Building the Kantorovich potential of four electrons on 8 sites of a triangular lattice

A finite lattice model has four electrons, at most one per site. Along two unit vectors at 60°, the sites are A (4,0), B (2,1), C (3,1), D (4,1), E (1,2), F (2,2), G (3,2), H (0,3):

       A
    B C D
   E F G
  H

The Coulomb pair energy 36/r is rounded to w = 36, 21, 18, 14, 10, 10 at squared distances r² = 1, 3, 4, 7, 12, 13. The mean occupations are ρ = A 0.35, B 0.35, C 0.65, D 0.6, E 0.3, F 0.6, G 0.95, H 0.2. A plan is a mixture of configurations (lists of occupied sites) with these means, and V is the least mean repulsion of any plan. No quantum state with these occupations has less.

The pair energies are
   B  C  D  E  F  G  H
A 21 36 36 14 18 21 10
B    36 18 36 36 21 18
C       36 21 36 36 14
D          14 21 36 10
E             36 18 36
F                36 21
G                   14

Given any potential u on the sites, call a configuration's repulsion minus its sum of u its net energy. If c is the lowest of the 70 net energies, averaging gives V ≥ c + Σ u_i ρ_i. Start from the Hartree potential Σ_{j≠i} w_ij ρ_j, rounded: u = A 89, B 98, C 112, D 95, E 85, F 104, G 90, H 62. The lowest is ABDF, with c = 150 − 89 − 98 − 95 − 104 = −236, so V ≥ −236 + 381.05 = 145.05.

If every lowest configuration has at most k electrons in a set S, but ρ(S) > k, raising u on S by δ gains δ(ρ(S) − k), until a fuller configuration ties. Each step scans many sets for an S with a large gain. It lists the configurations that are lowest, then one that ties with them soonest and its present net energy.
1. S = DG has ρ = 1.55 but gets 1 from ABDF. BDGH has 2 there, at 117 − 98 − 95 − 90 − 62 = −228, so δ = 8. Now u = (89, 98, 112, 103, 85, 104, 98, 62), c = −244, V ≥ 149.45.
2. S = FG has ρ = 1.55 but gets 1 from ABDF, BDGH. ABFG has 2 there, at 153 − 89 − 98 − 104 − 98 = −236, so δ = 8. Now u = (89, 98, 112, 103, 85, 112, 106, 62), c = −252, V ≥ 153.85.
3. S = CG has ρ = 1.6 but gets at most 1 from ABDF, ABFG, BDGH. ACEG has 2 there, at 146 − 89 − 112 − 85 − 106 = −246, so δ = 6. Now u = (89, 98, 118, 103, 85, 112, 112, 62), c = −258, V ≥ 157.45.
4. S = CFG has ρ = 2.2 but gets at most 2 from ABFG, ACEG, BDGH. ACFG has 3 there, at 183 − 89 − 118 − 112 − 112 = −248, so δ = 10. Now u = (89, 98, 128, 103, 85, 122, 122, 62), c = −278, V ≥ 159.45.
5. S = DGH has ρ = 1.75 but gets 1 from ABFG, ACEG, ACFG. BDFG has 2 there, at 168 − 98 − 103 − 122 − 122 = −277, so δ = 1. Now u = (89, 98, 128, 104, 85, 122, 123, 63), c = −279, V ≥ 160.2.
6. S = ABCDGH has ρ = 3.1 but gets 3 from ABFG, ACEG, ACFG, BDFG, CDEG, CDFH, CFGH. BCGH has 4 there, at 139 − 98 − 128 − 123 − 63 = −273, so δ = 6. Now u = (95, 104, 134, 110, 85, 122, 129, 69), c = −297, V ≥ 160.8.
7. S = ADGH has ρ = 2.1 but gets 2 from ABFG, ACEG, ACFG, BCGH, BDFG, CDEG, CDFH, CFGH. ACGH has 3 there, at 131 − 95 − 134 − 129 − 69 = −296, so δ = 1. Now u = (96, 104, 134, 111, 85, 122, 130, 70), c = −299, V ≥ 160.9.

The lowest configurations can now be mixed into ρ, and such a plan attains the bound:
probability | configuration | repulsion | sum of u
0.35 | BDFG | 18 + 36 + 21 + 21 + 36 + 36 = 168 | 467
0.2 | ACEG | 36 + 14 + 21 + 21 + 36 + 18 = 146 | 445
0.15 | ACFG | 36 + 18 + 21 + 36 + 36 + 36 = 183 | 482
0.1 | CDEG | 36 + 21 + 36 + 14 + 36 + 18 = 161 | 460
0.1 | CDGH | 36 + 36 + 14 + 36 + 10 + 14 = 146 | 445
0.05 | CDFH | 36 + 36 + 14 + 21 + 10 + 21 = 138 | 437
0.05 | CFGH | 36 + 36 + 14 + 36 + 21 + 14 = 157 | 456
Hence V = 0.35·168 + 0.2·146 + 0.15·183 + 0.1·161 + 0.1·146 + 0.05·138 + 0.05·157 = 160.9, which is 29.4 below the mean field, Σ_{i<j} w_ij ρ_i ρ_j ≈ 190.3. Relative to that 29.4, the gap was 54% initially, 24% after step 2, 4.9% after step 4 and 0.34% after step 6.

Other starting points would have given:
trial potential | u, rounded | lowest | V ≥ | gap
zero | 0, 0, 0, 0, 0, 0, 0, 0 | ABGH | 105 | 190%
the Fermi–Amaldi potential, 3/4 of Σ_{j≠i} w_ij ρ_j | 67, 73, 84, 71, 64, 78, 67, 46 | ABGH | 137.05 | 81%
the potential of ρ less the one unit of charge nearest the site (its own first) | 66, 74, 99, 81, 60, 90, 88, 40 | CDFH | 153.55 | 25%